A waveguide of width 3 with one bulge

x | 0 | 2 | 3 | 9 | 13 | 16
ceiling | 3 | 3 | 1 | 1 | −1 | −2
floor | 0 | 1 | −1 | −3 | −5 | −5

Two hard walls run straight between these heights, and level beyond them. Bound the eigenvalues λₙ of −∇² below the continuum.

Bounds are rounded outwards (lower ones down, upper ones up), and all levels with the potential V are rounded down. Gaps and percentages come from the printed numbers.

The continuum's edge is π²/9 = 1.096623. A cross-section of width w costs at least V = π²/w², so the lowest level of −f″ + Vf is a lower bound. Trial states f(x) times the local transverse ground state instead see W = V + (π²(a² + ab + b²)/3 + (a − b)²/4)/w², where a and b are the floor's and ceiling's slopes. So every level of −f″ + Wf is an upper bound (Born–Huang).

x | w | a, b | Ww²
0 to 2 | 3 to 2 | 1/2, 0 | 13π²/12 + 1/16 = 10.75
2 to 3 | 2 | −2, −2 | 5π² = 49.35
3 to 9 | 2 to 4 | −1/3, 0 | 28π²/27 + 1/36 = 10.26
9 to 13 | 4 | −1/2, −1/2 | 5π²/4 = 12.34
13 to 16 | 4 to 3 | 0, −1/3 | 28π²/27 + 1/36 = 10.26

At the energy edge − κ², the solution that decays on the left starts with f′/f = κ. By Sturm, a level lies lower exactly if f has a node or ends with f′/f < −κ. In unit steps, integrate with each step's least V at κ = 0.63, and with its largest W at κ = 0.48. The integration carries unrounded values.

to x | w there | least V | f′/f | largest W | f′/f
1 | 5/2 | 1.097 | 0.630 | 1.721 | 0.837
2 | 2 | 1.579 | 0.883 | 2.689 | 1.308
3 | 2 | 2.467 | 1.292 | 12.337 | 3.383
4 | 7/3 | 1.813 | 1.081 | 2.566 | 1.392
5 | 8/3 | 1.388 | 0.872 | 1.885 | 1.053
6 | 3 | 1.097 | 0.690 | 1.443 | 0.815
7 | 10/3 | 0.888 | 0.526 | 1.140 | 0.610
8 | 11/3 | 0.734 | 0.368 | 0.924 | 0.417
9 | 4 | 0.617 | 0.205 | 0.763 | 0.217
10 | 4 | 0.617 | 0.099 | 0.771 | 0.097
11 | 4 | 0.617 | 0.013 | 0.771 | −0.001
12 | 4 | 0.617 | −0.072 | 0.771 | −0.100
13 | 4 | 0.617 | −0.169 | 0.771 | −0.221
14 | 11/3 | 0.617 | −0.308 | 0.763 | −0.425
15 | 10/3 | 0.734 | −0.395 | 0.924 | −0.631
16 | 3 | 0.888 | −0.346 | 1.140 | −0.901

The first ends above −0.63 with no node, so no level is below 0.6997. The second ends below −0.48, so λ₁ ≤ 0.8663. These and finer steps give these levels, where with V only the first is a bound:

step | levels with V | with W
1 | 0.7037, 0.9294 | 0.8629, 1.08720
1/4 | 0.7173, 0.9662 | 0.8399, 1.0461
1/32 | 0.7218, 0.9778 | 0.8338, 1.0338

Cutting off a lead 1.5 widths down with a Robin wall of coefficient κ leaves a tail that costs at least its threshold minus κ². So λₙ is at least the smaller of that and the cut region's n-th level, which finite elements bound by Lehmann–Goerisch. The same functions, with tails that decay at the rate κ, give upper bounds. Binding is the edge minus the upper bound.

n | κ | lower | upper | binding/edge | gap/binding
1 | 0.5216 | 0.824449 | 0.824450 | 24.8% | 0.00037%
2 | 0.2961 | 1.00892 | 1.00893 | 8.00% | 0.011%

Neumann cuts at x = 0 and 16 leave level 3 at or above 1.284, so exactly two levels lie below the edge. Of the binding energies of the first two, in steps of 1/32, V gives 138% and 135%, and W gives 97% and 72%.